The best shape of cluster for the Hubbard model with correlated hopping on the Bernal stack of honeycomb lattices at n = 1/2

Spin-½ electrons move on an infinite three-dimensional lattice with sites A, B, C and D in each cell. Each cell's bonds, with the far end's cell offset in brackets, are of two types:
  α (in the layers): A–B, C–D, B–A(1,0,0), D–C(1,0,0), B–A(0,1,0), D–C(0,1,0)
  β (between layers): B–C, C–B(0,0,1)
Coordination numbers are 3 for A and D, and 5 for B and C.

  H = Σ_bonds [−t T_ij + κ(X_ij + X_ji)] + Σ_sites U d_i,

with T_ij = Σ_σ (c†_iσ c_jσ + h.c.), n_i = n_i↑ + n_i↓, d_i = n_i↑ n_i↓ and X_ij = Σ_σ (c†_iσ c_jσ + h.c.) n_i,−σ. Here t = 1, κ = −0.5 and U = 5. There are n = 1/2 electrons per site, or 2 per cell, and e is the ground-state energy per site.

Which of these clusters of six sites gives the highest lower bound on e? Sites are named by position, so B100 is site B of cell (1,0,0).
  (a) A000 B000 C000 B001 C001 B002
  (b) A000 B000 C000 B001 C001 A010
  (c) A010 B010 C010 B011 B100 A110
  (d) B000 C000 D000 B001 A010 A011
  (e) B000 C000 D000 A010 B010 A100
  (f) A000 B000 C000 D000 A010 A100
  (g) D000 A010 B010 C010 D010 A110
  (h) C000 A001 B001 C001 A011 A101
  (i) B000 C000 D000 A010 B010 C010

Bounds are rounded outwards (lower ones down, upper ones up). Gaps come from the printed numbers.

Averaging a ground state over the lattice's symmetries keeps its energy and gives equivalent terms equal means. The equivalent sites are A ~ D and B ~ C. So if a cluster operator h has the same total coefficient, for each type of term, as one cell of H − μ Σ n_i, then 4e − 2μ = ⟨h⟩, which is at least the lowest level λ of h over all sectors of particle number and Sᶻ. Each bound has its own best μ, and a cluster's means refer to a mixture of the lowest states of h with the right density. A cell has six α bonds and two β bonds, so with the sites numbered as listed, equal weights are:
cluster | bonds | shape | weight of a bond (α, β) | of a site (A, B)
(a) | α 12, β 23 34 45 56 | path | 6, 1/2 | 2, 2/5
(b) | α 12 26, β 23 34 45 | tree | 3, 2/3 | 1, 1/2
(c) | α 12 26 56, β 23 34 | tree | 2, 1 | 1, 1/2
(d) | α 15 23 46, β 12 24 | tree | 2, 1 | 2/3, 2/3
(e) | α 14 16 23 45, β 12 | tree | 3/2, 2 | 2/3, 2/3
(f) | α 12 25 26 34, β 23 | tree | 3/2, 2 | 1/2, 1
(g) | α 14 23 36 45, β 34 | tree | 3/2, 2 | 1/2, 1
(h) | α 23 35 36, β 13 34 | star | 2, 1 | 2/3, 2/3
(i) | α 14 23 36 45, β 12 56 | 6-ring | 3/2, 1 | 1, 1/2

Upper bounds come from trial states. Uncorrelated sites, filled at random so as to minimize just the on-site terms, have energy 0. A Hartree–Fock state with no appreciable local spins and about equal densities on equivalent sites gives e ≤ −1.2875. Separate rods holding 3/4 of the bonds, in matrix-product states of bond dimension 50, give e ≤ −1.0564. A gap is the distance from a lower bound to −1.2875, relative to the energy 1.2875 gained over the uncorrelated sites.

Each bound is at its best μ. N lists the particle numbers in one optimal mixture, with uncertified probabilities.
cluster | equal weights | optimized weights | gap | N | seconds
(a) | −3.8811 | −2.2656 | 76% | 2 (0.186), 3 (0.229), 4 (0.585) | 0.8
(b) | −2.9297 | −2.1704 | 69% | 2 (0.15), 3 (0.46), 4 (0.39) | 0.6
(c) | −2.3451 | −2.0175 | 57% | 2 (0.12), 3 (0.52), 4 (0.36) | 0.8
(d) | −2.1486 | −2.1194 | 65% | 2 (0.41), 3 (0.18), 4 (0.41) | 0.4
(e) | −2.2587 | −2.0226 | 57% | 2 (0.27), 3 (0.46), 4 (0.27) | 0.6
(f) | −2.0734 | −2.0063 | 56% | 2 (0.46), 3 (0.48), 4 (0.06) | 0.4
(g) | −2.0488 | −2.0488 | 59% | 2 (0.67), 4 (0.33) | 0.2
(h) | −2.2424 | −1.8991 | 48% | 2 (0.134), 3 (0.731), 4 (0.135) | 0.3
(i) | −1.8544 | −1.8544 | 44% | 2 (0.49), 4 (0.51) | 0.2

Cluster (i) is best either way. Here a cluster with more bonds always gives the better optimized bound. Reweighting helps (a) most, by 1.6155.

The weights of (a), at μ = −4.2, round to
  h = −6 T_12 − 0.6 T_23 − 0.96 T_34 − 0.38 T_45 − 0.06 T_56 − 3 X_12 − 3 X_21 − 1.65 X_23 − 0.35 X_32 − 0.03 X_34 + 0.01 X_43 − 0.07 X_45 + 0.07 X_54 + 0.07 X_56 − 0.05 X_65 + 10 d_1 + 9.55 d_2 + 0.13 d_3 + 0.35 d_4 − 0.13 d_5 + 0.1 d_6 + 8.4 n_1 + 6.26 n_2 + 1.25 n_3 + 0.66 n_4 + 0.2 n_5 + 0.03 n_6.
With 0, 1, 2, … electrons the lowest levels are about 0.00, −0.30, −0.662, −0.660, −0.664, −0.633, −0.50, 0.02, 0.59, 2.84, 5.31, 24.32, 53.60. The proved minimum gives e ≥ [−0.6637 − 4.2 × 2]/4 ≥ −2.2660. A separate certificate, not shown, has less rounded coefficients, and its own minimum over all particle numbers gives −2.2656.

The weights of (h), at μ = −1.63, round to
  h = −6(T_23 + T_35 + T_36)/3 − 2(T_13 + T_34)/2 − 3(X_23 + X_53 + X_63)/3 − 3(X_32 + X_35 + X_36)/3 + 0.34(X_13 + X_43)/2 − 2.34(X_31 + X_34)/2 + 10(d_2 + d_5 + d_6)/3 + 0.01(d_1 + d_4)/2 + 9.99 d_3 + 3.26(n_2 + n_5 + n_6)/3 − 0.12(n_1 + n_4)/2 + 3.38 n_3.
The levels are about 0.00, −1.84, −4.335, −4.336, −4.336, −4.15, −4.00, −2.86, −1.65, 1.75, 5.40, 15.54, 33.04. The proved minimum gives e ≥ [−4.3363 − 1.63 × 2]/4 ≥ −1.8991.

For (i) the weights, at μ = −2.44, round to
  h = −6(T_14 + T_23 + T_36 + T_45)/4 − 2(T_12 + T_56)/2 − 3(X_32 + X_36 + X_41 + X_45)/4 − 3(X_14 + X_23 + X_54 + X_63)/4 − 2(X_12 + X_21 + X_56 + X_65)/4 + 10(d_3 + d_4)/2 + 10(d_1 + d_2 + d_5 + d_6)/4 + 4.88(n_3 + n_4)/2 + 4.88(n_1 + n_2 + n_5 + n_6)/4.
The levels are about 0.00, −1.06, −2.538, −2.504, −2.537, −2.47, −2.34, 0.96, 5.35, 11.25, 18.50, 28.61, 39.52. The proved minimum gives e ≥ [−2.5381 − 2.44 × 2]/4 ≥ −1.8546. A separate certificate with less rounded coefficients gives −1.8544.

The gap 0.5669 of (i) splits among the terms of H by the difference of their uncertified means:
term | coefficient per site | mean in the bound | in the best trial state | part of the gap
T_ij on α bonds | −1.5 | 0.925 | 0.604 | 0.482
T_ij on β bonds | −0.5 | 0.550 | 0.743 | −0.097
d_i on A and D | 2.5 | 0.053 | 0.035 | −0.045
d_i on B and C | 2.5 | 0.071 | 0.098 | 0.068
X_ij on α bonds with i on A and D | −0.75 | 0.258 | 0.113 | 0.109
X_ij on α bonds with i on B and C | −0.75 | 0.299 | 0.189 | 0.083
X_ij on β bonds | −0.5 | 0.168 | 0.233 | −0.033

Two shapes can share H, each adding its own λ. Pairing (i) with (h) gives −1.8310, with (f) −1.8482, with (e) −1.8531, with (c) −1.8533 and with (g) −1.8542, and pairing it with (a), (b) or (d) gains nothing at this precision.

Result: −1.8310 ≤ e ≤ −1.2875, a gap of 42%. The lower bound comes from pairing (i) with (h), by a separate certificate that is not shown.

With U and κ tripled, the optimized bounds become (a) −2.9800, (b) −2.6808, (c) −2.4541, (d) −2.7042, (e) −2.4786, (f) −2.4460, (g) −2.5355, (h) −2.2745 and (i) −2.3450, so now (h) is best.